Quantum bond vibrations in an acyclic C₁₃H₁₅ skeleton

In a Su–Schrieffer–Heeger model without Coulomb terms, 13 π electrons in all, each of spin ½, move on 13 carbon atoms, bonded along 1–2–3–4–5–6–7–8, 4–12–13, 5–10–11, 6–9. The one-electron matrix h has −t on each of the 12 bonds, and each t is the coordinate of its own untruncated oscillator, with the potential (t − 1)²/κ and the quantum ω. In units of an unstrained bond's hopping, κ = 0.6 and ω = 0.1. Enclose the ground energy E, counted from the free oscillators' zero-point energy.

Bounds are rounded outwards (lower ones down, upper ones up), and both terms of a bond's energy are rounded so as to lower it. The tables' gaps come from the printed numbers.

At t = 1, det(x + h) = x(x¹² − 12x¹⁰ + 52x⁸ − 103x⁶ + 96x⁴ − 38x² + 5). The occupied Hückel levels are −2.252, −1.721, −1.330, −1.199, −0.704, −0.514, 0, the last singly, which give −15.440. A Lewis structure that doubles 2–3, 4–5, 6–9, 7–8, 10–11, 12–13, at t = 1.6, gives E ≤ −6·2.6 = −15.6.

At any geometry the electrons' energy is at least −tr|X|, with X = h − μ, and tr|X| ≤ tr(A + XA⁻¹X)/2 for every matrix A > 0. That is quadratic in the t's, so H lies above a set of softened harmonic oscillators. For μ = 0 and a diagonal A, each atom adds −A/2. A bond gains −ct², with c the mean of 1/A on its two atoms, and its ground energy is −c/(1 − κc) + (ω/2)(√(1 − κc) − 1).
A = 2, as in McClelland's bound, gives E ≥ −13·1 − 12(0.7143 + 0.0082) = −21.67. Better, take A = 1.5 on the five atoms with one bond, 2.1 on the five atoms with two bonds and 2.4 on the three atoms with three bonds:
four bonds of type 1–2: c = 4/7, 1 − κc = 23/35, energy −0.8696 − 0.0095
one bond of type 1–3: c = 13/24, 1 − κc = 27/40, energy −0.8025 − 0.009
one bond of type 2–2: c = 10/21, 1 − κc = 5/7, energy −0.6667 − 0.0078
four bonds of type 2–3: c = 25/56, 1 − κc = 41/56, energy −0.6098 − 0.0073
two bonds of type 3–3: c = 5/12, 1 − κc = 3/4, energy −0.5556 − 0.0067
So E ≥ −(5·1.5 + 5·2.1 + 3·2.4)/2 − 4·0.8791 − 1·0.8115 − 1·0.6745 − 4·0.6171 − 2·0.5623 = −21.1954.

From above, relaxing the bonds to t = 1 + κp, with p the bond order, moves the levels to −2.98, −2.36, −1.90, −1.76, −1.15, −0.86, 0, at an elastic cost of 3.313. From the unrounded levels, that determinant gives E ≤ −18.711, and mixing in states with one phonon and one electron–hole pair gives E ≤ −18.744 (30 ms). The tables give upper minus lower bound relative to the upper bound's gain over Hückel, here 3.304. The choice A = |X|, with μ at the Fermi level, makes the inequality exact at one geometry, but here μ lies on the half-filled level, so |X| is singular. The first two rows are worked above, and the last bound is a separate certificate with a full matrix A.
A | E ≥ | gap
a number | −21.67 | 89%
by number of bonds | −21.1954 | 74%
optimized (9 ms) | −19.032 | 8.7%

The optimized A leaves frequencies of 0.37, 0.42, 0.43, 0.46, 0.72, 0.74, 0.78, 0.80, 0.83, 0.83, 0.85, 0.86 times ω. Against the determinant it loses 0.321, 39% of that in the potential's minimum and 61% in zero-point energy, while the phonon admixture gains 0.033. Uncertified:
bonds | relaxed t | mean t in the lower bound
1–2 | 1.51 | 1.51
2–3 | 1.29 | 1.29
3–4 | 1.40 | 1.40
4–5 | 1.32 | 1.32
4–12 | 1.22 | 1.22
5–6 | 1.26 | 1.25
5–10 | 1.28 | 1.27
6–7 | 1.20 | 1.20
6–9 | 1.49 | 1.49
7–8 | 1.56 | 1.56
10–11 | 1.52 | 1.52
12–13 | 1.56 | 1.55

one change | range of relaxed t | E ≥, optimized A | E ≤ | gap
ω = 0.03 | as above | −18.884 | −18.721 | 5.0%
ω = 0.3 | as above | −19.379 | −18.800 | 17%
ω = 0.5 | as above | −19.685 | −18.848 | 25%
ω = 1 | as above | −20.374 | −18.941 | 41%
κ = 0.1 | 1.04 to 1.09 | −16.071 | −15.986 | 16%
κ = 0.2 | 1.08 to 1.18 | −16.668 | −16.534 | 12%
κ = 0.3 | 1.11 to 1.28 | −17.259 | −17.083 | 11%
κ = 1.2 | 1.34 to 2.15 | −22.616 | −22.108 | 7.6%
κ = 1.5 | 1.40 to 2.45 | −24.436 | −23.808 | 7.5%